Bounds from closed walks for the mass-imbalanced Hubbard model on a chain with four-rings and five sites per cell at n = 1

Spin-½ electrons move on an infinite one-dimensional lattice with sites A, B, C, D and E in each cell. Each cell's bonds, with the far end's cell offset in brackets, are of two types:
  α: A–C(1), with t↑ = 1, t↓ = 0.8
  β: A–B, A–D, A–E, B–C, C–D, C–E, with t↑ = 2, t↓ = 1.6
Coordination numbers are 4 for A and C, and 2 for B, D and E.

  H = Σ_bonds [−t↑ T↑_ij − t↓ T↓_ij] + Σ_sites U d_i,

with T↑_ij = c†_i↑ c_j↑ + h.c., T↓_ij = c†_i↓ c_j↓ + h.c., n_i = n_i↑ + n_i↓ and d_i = n_i↑ n_i↓. Here U = 4. There is n = 1 electron per site, with any magnetization, and e is the ground-state energy per site. What do closed walks prove about e and ⟨d⟩?

Bounds are rounded outwards (lower ones down, upper ones up). Gaps come from the printed bounds, as does the percentage after “at least”, which is rounded down.

The Langer–Mattis bound. The lattice is bipartite, so averaging over particle–hole conjugation makes every ⟨n_iσ⟩ = ½. Then b_iσ = (2n_i,−σ − 1)c_iσ has {b, b†} = 1 and ⟨{c, b†}⟩ = 0, so c and b obey Pauli's principle as two orbitals would. Since d = (c†b + b†c)/4 + n_σ/2, H is quadratic in them apart from U/4 per site, and a level ε of the spin-up hopping matrix gives the block [[ε, 5/9], [5/9, 0]] for spin up and 0.8 times that for spin down, with U shared in the ratio of the hoppings. Filling the negative levels gives
  e ≥ 1 − avg √(0.81ε² + 1),
where avg is the mean over that matrix's spectrum. The Fermi sea of the mean hopping in a staggered magnetic field ±Δ has ⟨d_i⟩ = ¼ − m_i², m_i being its staggered shift of ⟨n_i↑⟩. With |U|m² ≥ 2Δm − Δ²/|U|,
  e ≤ 1 + Δ²/4 − avg √(0.81ε² + Δ²).

At wave number k the levels solve ε⁵ − 25ε³ + (24 cos k)ε² = 0. Let w count the walks of j steps to each site, weighted by the product of their t. Then Σw², averaged over the start, is M_2j = avg ε^2j.
  From A (and likewise C), by j:
    1: 2 on B, D, E; 1 on C(1). Σw² = 13.
    2: 13 on A; 12 on C; 2 on B(1), D(1), E(1). Σw² = 325.
    3: 50 on B, D, E; 25 on C(1); 12 on A(−1), A(1). Σw² = 8413.
    4: 325 on A; 312 on C; 74 on B(1), D(1), E(1); 24 on B(−1), D(−1), E(−1); 12 on C(2). Σw² = 221269.
    5: 1274 on B, D, E; 769 on C(1); 456 on A(−1), A(1); 144 on C(−1); 24 on B(2), D(2), E(2). Σw² = 5898925.
    6: 8413 on A; 8100 on C; 2450 on B(1), D(1), E(1); 1200 on B(−1), D(−1), E(−1); 600 on C(2); 144 on A(−2), A(2). Σw² = 159117541.
  From B (and likewise D and E), by j:
    1: 2 on A, C. Σw² = 8.
    2: 8 on B, D, E; 2 on A(−1), C(1). Σw² = 200.
    3: 50 on A, C; 4 on B(−1), D(−1), E(−1), B(1), D(1), E(1). Σw² = 5096.
    4: 200 on B, D, E; 74 on A(−1), C(1); 24 on C(−1), A(1). Σw² = 132104.
    5: 1274 on A, C; 196 on B(−1), D(−1), E(−1), B(1), D(1), E(1); 24 on A(−2), C(2). Σw² = 3477800.
    6: 5096 on B, D, E; 2450 on A(−1), C(1); 1200 on C(−1), A(1); 48 on B(−2), D(−2), E(−2), B(2), D(2), E(2). Σw² = 92806472.
So M_2 = (2 × 13 + 3 × 8)/5 = 10, M_4 = (2 × 325 + 3 × 200)/5 = 250, M_6 = (2 × 8413 + 3 × 5096)/5 = 6422.8, M_8 = (2 × 221269 + 3 × 132104)/5 = 167770, M_10 = 4446250 and M_12 ≈ 119330000. Numbers marked ≈ are rounded from exact fractions, which the later steps use.

In x = ε², the square root has negative even derivatives and positive odd ones. So Gauss's quadrature overestimates its mean, and Radau's, with an extra node at x = 0, underestimates it.
  One Gauss node, at M_2: e ≥ 1 − √(0.81 × 10 + 1) ≥ −2.0167.
  One Radau node, at M_4/M_2 = 25 with weight M_2²/M_4 = 0.4, and Δ = 1.4: 1 + 0.49 − (0.6) × 1.4 − (0.4)√(0.81 × 25 + 1.96) gives e ≤ −1.2350.
More nodes are zeros of the orthogonal polynomials P_(j+1) = εP_j − a_j P_(j−1), with a_j = 10, 15, 1.152, 5818/375, 68405/8727, ≈1.6791. An equation with ≈ has rounded coefficients, and the nodes solve the exact one. Each sum is of weight × square root, and its bound is certified from unrounded values.
  Gauss, to M_6: 125x² − 3269x + 1440 = 0 at 0.44818 and 25.70382; 0.62179 × 1.16749 + 0.37821 × 4.67120 ≈ 2.49263, so e ≥ −1.4927.
  Radau, to M_8, Δ = 1.43: 75x² − 3125x + 29954 = 0 at 14.94766 and 26.71900; 0.58269 × 1.43000 + 0.09770 × 3.76198 + 0.31961 × 4.86696 ≈ 2.75632, so e ≤ −1.2450.
  Gauss, to M_10: x³ − 49.505x² + 604.37x − 90.297 ≈ 0 at 0.15128, 21.20716 and 28.14655; 0.59948 × 1.05950 + 0.19656 × 4.26354 + 0.20396 × 4.87839 ≈ 2.46819, so e ≥ −1.4682.
  Radau, to M_12, Δ = 1.41: x³ − 51.184x² + 674.34x − 760.92 ≈ 0 at 1.24279, 21.61475 and 28.32659; 0.51355 × 1.41000 + 0.08777 × 1.73054 + 0.20894 × 4.41543 + 0.18974 × 4.99326 ≈ 2.74598, so e ≤ −1.2489.
Walks of 16 steps give −1.4675 ≤ e ≤ −1.2492, and of 24 or 32 steps give −1.4663 ≤ e ≤ −1.2492, in <0.1 s. By Radau's rule the lower formula is at most −1.4662.

Anderson's bound instead spreads one cell of H − μN over equivalent terms of an operator h on the sites A0 B0 C0 D0 E0 C1, numbered from 1, and takes its lowest level over all particle numbers. Sites are named by position, so B1 is site B of cell 1. The best weights, at μ = 2, round to
  h = −0.8 T↓_16 − 5.52(T↓_12 + T↓_14 + T↓_15)/3 − 4.08(T↓_23 + T↓_34 + T↓_35)/3 − T↑_16 − 6.9(T↑_12 + T↑_14 + T↑_15)/3 − 5.1(T↑_23 + T↑_34 + T↑_35)/3 + 6.15 d_1 + 2.82 d_3 − 0.97 d_6 + 12(d_2 + d_4 + d_5)/3 − 3.07 n_1 − 1.41 n_3 + 0.48 n_6 − 6(n_2 + n_4 + n_5)/3.
With 0, 1, 2, … electrons the lowest levels are about 0.00, −7.32, −12.69, −14.25, −15.62, −16.918, −16.931, −16.926, −15.62, −14.26, −12.69, −7.32, 0.00. The proved minimum gives e ≥ [−16.9312 + 2 × 5]/5 ≥ −1.3863.
Below, U varies, and the best bounds' gap is relative to |upper bound|.
U | Langer–Mattis | cluster | upper bound | gap
1 | −1.7676 | −1.8410 | −1.7039 | 3.7%
2 | −1.6545 | −1.6761 | −1.5334 | 7.9%
4 | −1.4663 | −1.3863 | −1.2492 | 11%
8 | −1.1775 | −0.9851 | −0.8533 | 15%
16 | −0.8098 | −0.6007 | −0.4830 | 24%
The cluster is better at U = 4, 8 and 16. At large U the two formulas tend to −16.2/|U| and −8.1/|U|.

At U = 4, a matrix-product state of bond dimension 100 improves the upper bound to −1.3006, so at least 23% of the gap between the two 32-step bounds lies on the upper side. Thus −1.3863 ≤ e ≤ −1.3006. The lower bound comes from the cluster, as worked above. Since e is concave in U with slope ⟨d⟩, the chord to U = 8 gives ⟨d⟩ ≥ (−0.9851 + 1.3006)/4 ≥ 0.078, and that to U = 1 gives ⟨d⟩ ≤ (−1.3006 + 1.7676)/3 ≤ 0.156. Uncertified, the lower formula's slope is 0.085, and the best trial state has 0.113.